The Jordan–Wigner solution of the XY model in a field on a square

Each site has a spin ½ with Pauli matrices X, Y, Z, and a string is a product of these. Enclose the lowest eigenvalue E₀ of
  (a) H = −X₁X₂ − X₂X₃ − X₃X₄ − X₁X₄ + Y₁Y₂ + Y₂Y₃ + Y₃Y₄ + Y₁Y₄ − 2Z₁ − 2Z₂ − 2Z₃ − 2Z₄
  (b) H = 2X₁X₂ + 2X₂X₃ + 2X₃X₄ + 2X₁X₄ + 2Y₁Y₂ + 2Y₂Y₃ + 2Y₃Y₄ + 2Y₁Y₄ − Z₁ − Z₂ − Z₃ − Z₄

Bounds, including intermediate ones, are rounded outwards (lower ones down, upper ones up). Percentages come from the rounded numbers as printed.

(a) Let aⱼ = Z₁⋯Zⱼ₋₁Xⱼ and bⱼ = Z₁⋯Zⱼ₋₁Yⱼ, which all anticommute and square to 1. The parity Π = Z₁Z₂Z₃Z₄ commutes with H. Then X₁X₂ = ia₂b₁, X₂X₃ = ia₃b₂, X₃X₄ = ia₄b₃, X₁X₄ = −ia₁b₄Π, Y₁Y₂ = ia₁b₂, Y₂Y₃ = ia₂b₃, Y₃Y₄ = ia₃b₄, Y₁Y₄ = −ia₄b₁Π, Z₁ = −ia₁b₁, Z₂ = −ia₂b₂, Z₃ = −ia₃b₃, Z₄ = −ia₄b₄. So H = Σ Mⱼₖ iaⱼbₖ in each sector. Rotating the a's and the b's separately makes M diagonal, so the levels are Σ ±ε over its singular values ε. The level −Σε has Π = sign det M, and each change of a sign flips Π.

For Π = 1, M = [[2, 1, 0, 1], [−1, 2, 1, 0], [0, −1, 2, 1], [−1, 0, −1, 2]] and MMᵀ = [[6, 0, 0, 0], [0, 6, 0, 0], [0, 0, 6, 0], [0, 0, 0, 6]], with characteristic polynomial x⁴ − 24x³ + 216x² − 864x + 1296 = (x − 6)⁴. Its roots x = ε² give
  ε² = 6, so ε = √6, four times
As det M = 36, no mode need be excited. The lowest level is −√6 − √6 − √6 − √6 = −4√6 ≈ −9.7980.

For Π = −1, M = [[2, 1, 0, −1], [−1, 2, 1, 0], [0, −1, 2, 1], [1, 0, −1, 2]] and MMᵀ = [[6, 0, −2, 0], [0, 6, 0, −2], [−2, 0, 6, 0], [0, −2, 0, 6]], with characteristic polynomial x⁴ − 24x³ + 208x² − 768x + 1024 = (x − 8)²(x − 4)². Its roots x = ε² give
  ε² = 8, so ε = 2√2, twice
  ε² = 4, so ε = 2, twice
As det M = 32, the lowest mode must be excited. The lowest level is −2 − 2√2 − 2√2 + 2 = −4√2 ≈ −5.6569.

So E₀ = −4√6 ≈ −9.7980, and the ground state has Π = 1. The term-by-term bound, −16, is 63% too low.

(b) For Π = 1, M = [[1, 2, 0, −2], [2, 1, 2, 0], [0, 2, 1, 2], [−2, 0, 2, 1]] and MMᵀ = [[9, 4, 0, −4], [4, 9, 4, 0], [0, 4, 9, 4], [−4, 0, 4, 9]], with characteristic polynomial x⁴ − 36x³ + 422x² − 1764x + 2401 = (x² − 18x + 49)². Its roots x = ε² give
  ε² = 9 − 4√2, so 1.828 < ε < 1.829, twice
  ε² = 9 + 4√2, so 3.828 < ε < 3.829, twice
As det M = 49, no mode need be excited. The lowest level is at least −1.829 − 1.829 − 3.829 − 3.829 = −11.316 and at most −11.312.

For Π = −1, M = [[1, 2, 0, 2], [2, 1, 2, 0], [0, 2, 1, 2], [2, 0, 2, 1]] and MMᵀ = [[9, 4, 8, 4], [4, 9, 4, 8], [8, 4, 9, 4], [4, 8, 4, 9]], with characteristic polynomial x⁴ − 36x³ + 294x² − 484x + 225 = (x − 25)(x − 9)(x − 1)². Its roots x = ε² give
  ε² = 25, so ε = 5
  ε² = 9, so ε = 3
  ε² = 1, so ε = 1, twice
As det M = −15, no mode need be excited. The lowest level is −1 − 1 − 3 − 5 = −10.

So −11.316 ≤ E₀ ≤ −11.312, and the ground state has Π = 1. The term-by-term bound, −20, is 77% deeper than this lower bound.